Weighted clusters for a Kitaev–Γ-type model on a planar tiling (4.6²; 6².8), K = (1, 1, 1, 1), Γ = 0.5

Spins 1/2 with Pauli matrices σ = (X, Y, Z) sit on an infinite planar tiling with the polygons (4.6²; 6².8) around its vertices. Its 2D cell has 24 sites (A1 to A8, B1 to B8, C1 to C8), and B5(1,0) is B5 shifted by (1,0) cells. Each cell's 36 bonds form four symmetry classes:
class 1, K₁ = 1: x-bonds A1–B1, A2–B8, A3–B2, A4–B7, A5–B5(1,0), A6–B4, A7–B6(0,1), A8–B3(−1,0); y-bonds A1–B3, A2–B6, A3–B4, A4–B5, A5–B1, A6–B8(0,1), A7–B2, A8–B7 (making octagons)
class 2, K₂ = 1: x-bonds C1–C2, C3–C4, C5–C6, C7–C8; y-bonds C1–C4, C2–C3, C5–C7, C6–C8 (making squares)
class 3, K₃ = 1: z-bonds B1–B2, B3–B6, B4–B5, B7–B8 (making dimers)
class 4, K₄ = 1: z-bonds A1–C1, A2–C4, A3–C2, A4–C3, A5–C5, A6–C6(−1,0), A7–C7, A8–C8(−1,−1) (making dimers)
H = Σ K σᵞᵢσᵞⱼ + Γ Σ (σᵅᵢσᵝⱼ + σᵝᵢσᵅⱼ) counts each bond once, with Γ = 0.5. Here γ is the bond's own axis, and α and β are the other two. Bound the ground-state energy per site, e.

Bounds are rounded outwards (lower ones down, upper ones up). Gaps and percentages come from the printed numbers.

Let k₁, k₂, k₃, k₄ be the means of ⟨σᵞσᵞ⟩ over each class and g₁, g₂, g₃, g₄ those of ⟨σᵅσᵝ + σᵝσᵅ⟩ over each class. Then e = (2/3)k₁ + (1/3)k₂ + (1/6)k₃ + (1/3)k₄ + (1/3)g₁ + (1/6)g₂ + (1/12)g₃ + (1/6)g₄. A symmetry that permutes the bonds' axes permutes X, Y and Z with them, by a rotation that includes time reversal if the permutation is odd. One bond is diagonal in Bell states, with levels −1, −1, 0, 2. Term by term, e ≥ −(3/2) × 1 = −1.5000.

Any state bounds e from above. These repeat a unit along the given cell vectors, perhaps with commuting or disjoint gates on top, so that interval arithmetic can evaluate them on the infinite lattice.
optimized unit | repeated by | e ≤
24 unentangled spins | (1,0) (0,1) | −1 + 10⁻⁶
24 spins with 36 commuting gates exp(−iθSᶻSᶻ), one a bond, in local axes | (1,0) (0,1) | −1.0305
one 15-site and one 9-site cluster | (1,0) (0,1) | −1.0270
one 15-site and one 9-site cluster joined by five 4-site gates | (1,0) (0,1) | −1.0341

For Anderson's cluster bound, spread one cell's total couplings, 16 for k₁, 8 for k₂, 4 for k₃, 8 for k₄, 8 for g₁, 4 for g₂, 2 for g₃ and 4 for g₄, over the matching terms in a cluster, to make an operator W. Averaged over its symmetry copies, ⟨W⟩ = 24e in the ground state, so e ≥ λ/24 for its lowest eigenvalue λ. The weights can be tuned, and other terms added with weights that cancel over equivalent places, since neither changes that average. These are three of 19 clusters tried with tuned weights, each the best trade-off of bound and simplicity in its size range:
I, a class-1 bond with three of its four neighbours and two further sites: A1, B1, C1, B2, A5, C2, A3
II, a class-1 bond with its four neighbours and three further sites: A1, B1, C1, B2, A5, B3, C2, A3, C4
III, a class-1 bond with its four neighbours and four further sites: A1, B1, C1, B2, A5, B3, C2, A3, C4, C5

The table has certified lower bounds on e, with the number of free weights in brackets. The gap is from a row's best bound to the best trial state's energy, relative to that energy's magnitude, 1.0341.
cluster | sites | bonds by class | equal weights | tuned weights | added pair terms | gap | seconds
I | 7 | 3+1+1+2 | −1.1431 | −1.1100 (6) | −1.1016 (96) | 6.5% | 3
II | 9 | 4+2+1+2 | −1.0956 | −1.0673 (10) | not run | 3.2% | 1
III | 10 | 4+2+1+3 | −1.1078 | −1.0669 (12) | not run | 3.2% | 6
On III, tuned weights close 55% of the gap from −1.1078.

Number the sites of II from 1 to 9. Each row's terms share its weight evenly.
for | terms | equal weight | mean in a ground state of that W | tuned weight
k₁ | 1–2 | 4 | −0.253 | 6.55
k₁ | 1–6 | 4 | −0.798 | 4.33
k₁ | 2–5 | 4 | −0.692 | 3.92
k₁ | 4–8 | 4 | −0.588 | 1.2
k₂ | 3–7 | 4 | −0.472 | 4.41
k₂ | 3–9 | 4 | −0.692 | 3.59
k₃ | 2–4 | 4 | −0.472 | 4
k₄ | 1–3 | 4 | −0.253 | 6.28
k₄ | 7–8 | 4 | −0.588 | 1.72
g₁ | 1–2 | 2 | −0.614 | 2.71
g₁ | 1–6 | 2 | −0.154 | 2.72
g₁ | 2–5 | 2 | −0.263 | 2.27
g₁ | 4–8 | 2 | −0.313 | 0.3
g₂ | 3–7 | 2 | −0.500 | 2.18
g₂ | 3–9 | 2 | −0.263 | 1.82
g₃ | 2–4 | 2 | −0.500 | 2
g₄ | 1–3 | 2 | −0.614 | 2.75
g₄ | 7–8 | 2 | −0.313 | 1.25
Equal weights let k₁ be −0.798 on 1–6 but −0.253 on the equivalent 1–2. Tuning gives these two terms the weights 4.3 and 6.6, and both means become −0.505 in a mixture of the tuned W's lowest states. With these rounded weights, interval Cholesky factorization proves W ≥ −25.6148, so e ≥ −1.0673.

The best lower bound is the table's entry for III with tuned weights, whose certificate isn't printed. So −1.0669 ≤ e ≤ −1.0341, which is 0.0341 to 0.0669 below the unentangled state's −1.
uncertified mean | optimum of cluster III | best trial state | difference × coefficient in e
k₁ | −0.5044 | −0.4096 | 0.0632
k₂ | −0.5420 | −0.4207 | 0.0404
k₃ | −0.4525 | −0.4131 | 0.0066
k₄ | −0.3789 | −0.4119 | −0.0110
g₁ | −0.4428 | −0.5562 | −0.0378
g₂ | −0.4072 | −0.5461 | −0.0232
g₃ | −0.4785 | −0.5548 | −0.0064
g₄ | −0.5570 | −0.5525 | 0.0008
The last column adds up to 0.0326, which differs from cluster III's gap of 0.0328 owing to rounding.

Retuning cluster I, without added terms, at other values of Γ gives these bounds, beside some of its uncertified means:
Γ | e ≥ | g₁ | g₂ | g₃ | g₄
−0.1 | −0.9517 | 0.19 | 0.01 | 0.29 | 0.18
0.1 | −0.9517 | −0.19 | −0.01 | −0.29 | −0.18
0.3 | −1.0163 | −0.28 | −0.06 | −0.45 | −0.33
0.7 | −1.2391 | −0.44 | −0.39 | −0.77 | −0.55
0.9 | −1.4042 | −0.56 | −0.63 | −0.79 | −0.60
1.3 | −1.8336 | −0.92 | −1.06 | −0.35 | −0.61
Used as a trial state at another Γ, the original ground state has energy e + ((2/3)g₁ + (1/3)g₂ + (1/6)g₃ + (1/3)g₄)(Γ − 0.5), which can't be below that row's bound. Since e ≤ −1.0341, Γ = 0.9 gives (2/3)g₁ + (1/3)g₂ + (1/6)g₃ + (1/3)g₄ ≥ (−1.4042 + 1.0341)/0.4 ≥ −0.926 and Γ = 0.1 gives (2/3)g₁ + (1/3)g₂ + (1/6)g₃ + (1/3)g₄ ≤ (−0.9517 + 1.0341)/(−0.4) ≤ −0.206.